A sum of squares for two coupled anharmonic coordinates

(a) A particle in two dimensions has H = −∇² + V with V = 2x⁴ + x²y²/2 + 4y⁴ − 9xy (ħ²/2m = 1). E₀ is its lowest energy. Enclose E₀ between a sum of squares and a Gaussian.
(b) As in (a), with V = 2x⁴ + x²y² + 4y⁴ − 9xy.
(c) As in (a), with V = 2x⁴ + 4x²y² + 4y⁴ − 9xy.

Bounds are rounded outwards (lower ones down, upper ones up). Gaps and percentages come from the rounded numbers as printed.

(a) For any real vector field W, H = ΣAᵢ†Aᵢ + U with Aᵢ = ∂ᵢ + Wᵢ and U = V + div W − |W|². So E₀ ≥ min U.

W = (x, y) has div W = 2 and |W|² = x² + y², so
  U = 2x⁴ + x²y²/2 + 4y⁴ − x² − 9xy − y² + 2
    = 2(x² − 3y²/8 − 1)² + (119/32)(y² − 88/119)² + 2(xy − 3/4)² + 3(x − y)² − 3007/952
and E₀ ≥ −3007/952 > −3.16.

W = (4x/3 − 4y/3, 2y − 4x/3) has div W = 10/3 and |W|² = 32x²/9 − 80xy/9 + 52y²/9, so
  U = 2x⁴ + x²y²/2 + 4y⁴ − 32x²/9 − xy/9 − 52y²/9 + 10/3
    = 2(x² − 8/9)² + 4(y² − 13/18)² + (1/2)(xy − 1/9)² − 55/162
and E₀ ≥ −55/162 > −0.34.

Upper bound. Let ψ² be Gaussian with covariance C = [[α, κ], [κ, β]] and mean 0, so that its kinetic energy is tr C⁻¹/4. Here ⟨V⟩ = 6α² + αβ/2 + κ² + 12β² − 9κ. With α = 1/3, β = 1/3 and κ = 1/6, E₀ ≤ (1 + 1) + (2/3 + 1/12 + 4/3 − 3/2) = 31/12 < 2.59.

So −0.34 ≤ E₀ ≤ 2.59, a gap of 53% of the zero-point energy (5.51). Numerically (uncertified) E₀ ≈ 2.225. On the same scale the lower bounds −3.16 and −0.34 miss it by 98% and 47%, and the upper by 6.6%.

(b) W = (x, y) has div W = 2 and |W|² = x² + y², so
  U = 2x⁴ + x²y² + 4y⁴ − x² − 9xy − y² + 2
    = 2(x² − y²/2 − 3/4)² + (7/2)(y² − 9/14)² + 3(xy − 5/6)² + 2(x − y)² − 223/84
and E₀ ≥ −223/84 > −2.66.

W = (4x/3 − 4y/3, 2y − 4x/3) has div W = 10/3 and |W|² = 32x²/9 − 80xy/9 + 52y²/9, so
  U = 2x⁴ + x²y² + 4y⁴ − 32x²/9 − xy/9 − 52y²/9 + 10/3
    = 2(x² + y²/6 − 8/9)² + (71/18)(y² − 140/213)² + (1/3)(xy − 1/6)² + 305/7668
and E₀ ≥ 305/7668 > 0.03.

Upper bound. Here ⟨V⟩ = 6α² + αβ + 2κ² + 12β² − 9κ. With α = 1/3, β = 1/3 and κ = 1/6, E₀ ≤ (1 + 1) + (2/3 + 1/6 + 4/3 − 3/2) = 8/3 < 2.67.

So 0.03 ≤ E₀ ≤ 2.67, a gap of 49% of the zero-point energy (5.36). Numerically (uncertified) E₀ ≈ 2.316. On the same scale the lower bounds −2.66 and 0.03 miss it by 93% and 43%, and the upper by 6.6%.

(c) W = (x, y) has div W = 2 and |W|² = x² + y², so
  U = 2x⁴ + 4x²y² + 4y⁴ − x² − 9xy − y² + 2
    = 2(x² − 3/4)² + 4(y² − 3/8)² + 4(xy − 5/8)² + 2(x − y)² − 5/4
and E₀ ≥ −5/4 = −1.25.

W = (3x/2 − 5y/4, 2y − 5x/4) has div W = 7/2 and |W|² = 61x²/16 − 35xy/4 + 89y²/16, so
  U = 2x⁴ + 4x²y² + 4y⁴ − 61x²/16 − xy/4 − 89y²/16 + 7/2
    = 2(x² + y² − 65/64)² + 2(y² − 7/16)² + (1/4)(x − y/2)² + 3y²/16 + 2159/2048
and E₀ ≥ 2159/2048 > 1.05.

Upper bound. Here ⟨V⟩ = 6α² + 4αβ + 8κ² + 12β² − 9κ. With α = 3/8, β = 1/4 and κ = 1/8, E₀ ≤ (4/5 + 6/5) + (27/32 + 1/2 + 3/4 − 9/8) = 95/32 < 2.97.

So 1.05 ≤ E₀ ≤ 2.97, a gap of 40% of the zero-point energy (4.81). Numerically (uncertified) E₀ ≈ 2.709. On the same scale the lower bounds −1.25 and 1.05 miss it by 82% and 34%, and the upper by 5.4%.